A separable force with a repulsive part

(a) An s wave u(r), with u(0) = 0, has the energy ∫u′² − g(∫Au)² + h(∫Bu)², where A = e^(−r/2), B = e^(−3r), g = 4 and h = 6. Enclose its lowest energy E₀.
(b) As in (a), with g = 8.
(c) As in (a), with g = 60.

Bounds are rounded outwards (lower ones down, upper ones up), and the test's values are rounded towards 1. Gaps and percentages come from the rounded numbers as printed.

(a) Dropping both positive terms, E₀ ≥ −g∫A² = −4(1) = −4. To keep the kinetic energy, let [·, ·] be the form of the inverse of κ² − d²/dr², so that [e^(−ar), e^(−br)] = 1/((a + b)(a + κ)(b + κ)). By Cauchy–Schwarz, E₀ ≥ −κ² exactly when g([A, A] − [A, B]²/(1/h + [B, B])) ≤ 1.

Without the repulsion, κ = 5/3 passes, as g[A, A] = 4(36/169) = 144/169 ≤ 1. So E₀ ≥ −25/9.

At κ = 3/2, [A, A] = 1/4, [A, B] = 2/63 and [B, B] = 2/243. The test gives 4(1/4 − (2/63)²/(85/486)) ≤ 0.977, so E₀ ≥ −9/4.

At κ = 7/5, [A, A] = 100/361, [A, B] = 50/1463 and [B, B] = 25/2904. The test gives 4(100/361 − (50/1463)²/(509/2904)) ≥ 1.081, so E₀ < −49/25.

So −2.250 ≤ E₀ ≤ −1.960, a gap of 13% of the binding energy. Numerically (uncertified) E₀ ≈ −2.1803. On the same scale the lower bounds −4.000, −2.778 and −2.250 miss it by 83%, 27% and 3.2%, and the upper by 10%.

(b) Dropping both positive terms, E₀ ≥ −g∫A² = −8(1) = −8.

Without the repulsion, κ = 5/2 passes, as g[A, A] = 8(1/9) = 8/9 ≤ 1. So E₀ ≥ −25/4.

At κ = 7/3, [A, A] = 36/289, [A, B] = 9/476 and [B, B] = 3/512. The test gives 8(36/289 − (9/476)²/(265/1536)) ≤ 0.98, so E₀ ≥ −49/9.

At κ = 9/4, [A, A] = 16/121, [A, B] = 32/1617 and [B, B] = 8/1323. The test gives 8(16/121 − (32/1617)²/(457/2646)) ≥ 1.039, so E₀ < −81/16.

So −5.45 ≤ E₀ ≤ −5.06, a gap of 7.3% of the binding energy. Numerically (uncertified) E₀ ≈ −5.311. On the same scale the lower bounds −8.00, −6.25 and −5.45 miss it by 51%, 18% and 2.6%, and the upper by 4.7%.

(c) Dropping both positive terms, E₀ ≥ −g∫A² = −60(1) = −60.

Without the repulsion, κ = 8 passes, as g[A, A] = 60(4/289) = 240/289 ≤ 1. So E₀ ≥ −64.

At κ = 15/2, [A, A] = 1/64, [A, B] = 1/294 and [B, B] = 2/1323. The test gives 60(1/64 − (1/294)²/(445/2646)) ≤ 0.934, so E₀ ≥ −225/4.

At κ = 7, [A, A] = 4/225, [A, B] = 2/525 and [B, B] = 1/600. The test gives 60(4/225 − (2/525)²/(101/600)) ≥ 1.061, so E₀ < −49.

So −56.3 ≤ E₀ ≤ −49.0, a gap of 14% of the binding energy. Numerically (uncertified) E₀ ≈ −52.24. On the same scale the lower bounds −60.0, −64.0 and −56.3 miss it by 15%, 23% and 7.8%, and the upper by 6.2%.